Extended Bose–Hubbard model on the zigzag chain at fixed chemical potential: moment bootstrap

Each site of the infinite zigzag chain (short bonds join i to i + 1, and long bonds i to i + 2) holds any number of bosons, n = b†b. A site has 2 short bonds and 2 long bonds.
H = −Σ_short (b_i†b_j + h.c.) − ½ Σ_long (b_i†b_j + h.c.) + (2/3) Σ_short n_i n_j + (1/3) Σ_long n_i n_j + (3/2) Σ n_i(n_i − 1) − (3/2) Σ n_i.
Bound e, the lowest energy per site over all particle numbers.

Bounds and proved ranges are rounded outwards (lower ends down, upper ends up). Gaps come from the rounded bounds.

For a first lower bound, dropping (b_i − b_j)†(b_i − b_j) ≥ 0 and n_i n_j ≥ 0 from every bond leaves (3/2)n(n − 1) − (9/2)n on each site. For n = 0, 1, 2, … this convex function starts 0, −9/2, −6, −9/2, 0, so e ≥ −6.

Trial states give the upper bounds −2.382 from a mean-field product with ⟨n⟩ = 1.03 and |⟨b⟩| = 0.97; −2.492 from a product of clusters of 4 sites; −2.551, −2.582, −2.586 and −2.586 from matrix-product states of bond dimension 2, 4, 8 and 12.

The bootstrap works with the moments of a large periodic lattice's ground state, which stays a ground state when averaged over the space group, complex conjugation and the global phase. Let 1 be a neighbour of site 0 across a short bond and 2 be a neighbour across a long bond, and average over the choices. Then
e = −(3/2)⟨n⟩ + (3/2)⟨b†²b²⟩ − 2⟨b₀†b₁⟩ − ⟨b₀†b₂⟩ + (2/3)⟨n₀n₁⟩ + (1/3)⟨n₀n₂⟩.
Minimizing this under constraints that the ground state obeys gives a lower bound. For any operators O, the matrix ⟨O†O′⟩ is positive (positivity), and ⟨[H, O]⟩ = 0 (stationarity). As no O can lower the energy, the matrix G(O, O′) = ½⟨O†[H, O′] + O′†[H, O]⟩ is positive too (stability). For example,
G(b, b) = (3/2)⟨n⟩ − 3⟨b†²b²⟩ + 2⟨b₀†b₁⟩ + ⟨b₀†b₂⟩ − (4/3)⟨n₀n₁⟩ − (2/3)⟨n₀n₂⟩
G(b†, b†) = −3/2 + (13/2)⟨n⟩ + 3⟨b†²b²⟩ − 2⟨b₀†b₁⟩ − ⟨b₀†b₂⟩ + (4/3)⟨n₀n₁⟩ + (2/3)⟨n₀n₂⟩
G(n, n) = 2⟨b₀†b₁⟩ + ⟨b₀†b₂⟩
G(b², b²) = −6⟨b†³b³⟩ + 4⟨b₀†²b₀b₁⟩ + 2⟨b₀†²b₀b₂⟩ − (8/3)⟨b₀†²b₁†b₀²b₁⟩ − (4/3)⟨b₀†²b₂†b₀²b₂⟩
G(b†b², b†b²) = −(3/2)⟨b†²b²⟩ − (15/2)⟨b†³b³⟩ − 3⟨b†⁴b⁴⟩ + 4⟨b₀†²b₀b₁⟩ + 2⟨b₀†²b₀b₂⟩ − (4/3)⟨b₀†²b₁†b₀²b₁⟩ − (2/3)⟨b₀†²b₂†b₀²b₂⟩ + 2⟨b₀†³b₀²b₁⟩ + ⟨b₀†³b₀²b₂⟩ − (4/3)⟨b₀†³b₁†b₀³b₁⟩ − (2/3)⟨b₀†³b₂†b₀³b₂⟩
G(b†², b†²) = 44⟨n⟩ + 36⟨b†²b²⟩ + 6⟨b†³b³⟩ − 8⟨b₀†b₁⟩ − 4⟨b₀†b₂⟩ + (32/3)⟨n₀n₁⟩ + (16/3)⟨n₀n₂⟩ − 4⟨b₀†²b₀b₁⟩ − 2⟨b₀†²b₀b₂⟩ + (8/3)⟨b₀†²b₁†b₀²b₁⟩ + (4/3)⟨b₀†²b₂†b₀²b₂⟩
G(b, b†b²) = −(3/2)⟨b†²b²⟩ − 3⟨b†³b³⟩ + 2⟨b₀†²b₀b₁⟩ + ⟨b₀†²b₀b₂⟩ − (4/3)⟨b₀†²b₁†b₀²b₁⟩ − (2/3)⟨b₀†²b₂†b₀²b₂⟩

The first rung is positivity for the operators 1, b₀², b₀³, and b, b† and n on site 0 and its 4 neighbours. Later rungs add stationarity and stability, which grow with the moments in use, and these groups of operators with their adjoints (not counting any that the first rung has):
hops (8 operators): b_i†b_j, n_j on bonds at site 0
far (48 operators): b within seven steps
two-step (20 operators): b_i†b_k for two-step paths that contain site 0, other than the hops
cubics (42 operators): b_i, n_i b_i, n_i b_j, b_i†b_j² on the hops' bonds
pairs (17 operators): b_i², b_i b_j there
quartics (25 operators): b_i†²b_i², b_i†²b_i b_j, n_i n_j there
integers: ⟨O†(n₀ − m)(n₀ − m − 1)O′⟩ is positive, for m = 0…3 and O of degree 2 or less
Each dual certificate is checked in interval arithmetic. Its residual is controlled by a priori bounds ⟨b†ᵏbᵏ⟩ ≤ 2.5, 3.8, 4.9, 7.8, … for k = 1, 2, …, which follow from G(bᵏ, bᵏ) ≥ 0.

Each row keeps the earlier constraints. Where there was a choice, the first column shows the gap that each candidate would leave, and the best was taken. Gaps to −2.586 are relative to the size of the best trial state's hopping energy, which is 2.98.
gap if added | added | moments | largest matrix | e ≥ | gap | seconds (other candidates excluded)
– | first rung | 11 | 6 | −3.601 | 34% | 0.02
– | stationarity and stability | 29 | 6 | −3.601 | 34% | 0.03
hops 6.8%, far 34%, two-step 7.7%, cubics 9.9%, pairs 34%, quartics 31%, integers 31% | hops | 114 | 14 | −2.788 | 6.8% | 0.07
far 6.8%, two-step 4.7%, cubics 4.7%, pairs 5.2%, quartics 4.4%, integers 6.7% | quartics | 271 | 39 | −2.716 | 4.4% | 0.2
far 4.4%, two-step 2.7%, cubics 4.1%, pairs 4.3%, integers 4.3% | two-step | 399 | 59 | −2.667 | 2.7% | 0.4
far 2.6%, cubics 2.4%, pairs 2.5%, integers 2.7% | cubics | 773 | 59 | −2.657 | 2.4% | 1
far 1.5%, pairs 2.3%, integers 2.3% | far | 2002 | 59 | −2.630 | 1.5% | 11
pairs 1.4%, integers 1.4% | pairs | 2003 | 59 | −2.629 | 1.4% | 10
– | integers | 2019 | 59 | −2.629 | 1.4% | 14
The last rung has 165 stationarity equations. Its gap is 3.0% without stability, 2.4% without cubics, 2.3% without far, 2.2% without two-step, 2.0% without quartics, 1.8% without hops, 1.5% without stationarity and still 1.4% without pairs or without integers.

Some optimal moments of the first and last rungs follow. They are uncertified, and quantities at an optimum use their unrounded values. Extremizing a moment on the last rung, with the energy held below the best trial state's, proves a range for it. A dash marks a first-rung moment that isn't in e, or a range that wasn't calculated.
moment | first rung | last rung | proved range
⟨n⟩ | 1.20 | 1.07 | 0.99 to 1.15
⟨b†²b²⟩ | 0.24 | 0.64 | 0.53 to 0.77
⟨b₀†b₁⟩ | 1.20 | 1.01 | 0.93 to 1.08
⟨b₀†b₂⟩ | 1.200 | 0.972 | –
⟨n₀n₁⟩ | 1.440 | 0.979 | –
⟨b†³b³⟩ | – | 0.214 | –
At the last optimum, G(b, b†b²)² ≤ G(b, b) G(b†b², b†b²) reads 0.315² ≤ 0.662 × 1.58. The bounds leave open whether the density is exactly 1. Maximizing e under the same constraints, with no trial state, gives e ≤ −1.148. In all, −2.629 ≤ e ≤ −2.586. Fitted to the last rung's moments, the operator A ≈ b₀ + 0.36n₀b₀ − 0.76 Σ_short b_j + 0.28 Σ_long b_j + 0.0051n₀ Σ_short b_j − 0.035n₀ Σ_long b_j − 0.23 Σ_short n_j b_j + 0.073 Σ_long n_j b_j has ⟨A†A⟩ = 0.00087 before rounding, against 1.1 for its first term alone, so its square is a nearly tight constraint.

With stationarity, stability, hops, quartics and two-step added, at other chemical potentials:
coefficient of Σ n | e ≥ | trial state's e | ⟨n⟩
0 | −1.297 | −1.229 | 0.58 to 0.86
−3/4 | −1.923 | −1.848 | 0.74 to 1.02
−9/4 | −3.528 | −3.441 | 1.06 to 1.33
−3 | −4.507 | −4.414 | 1.21 to 1.49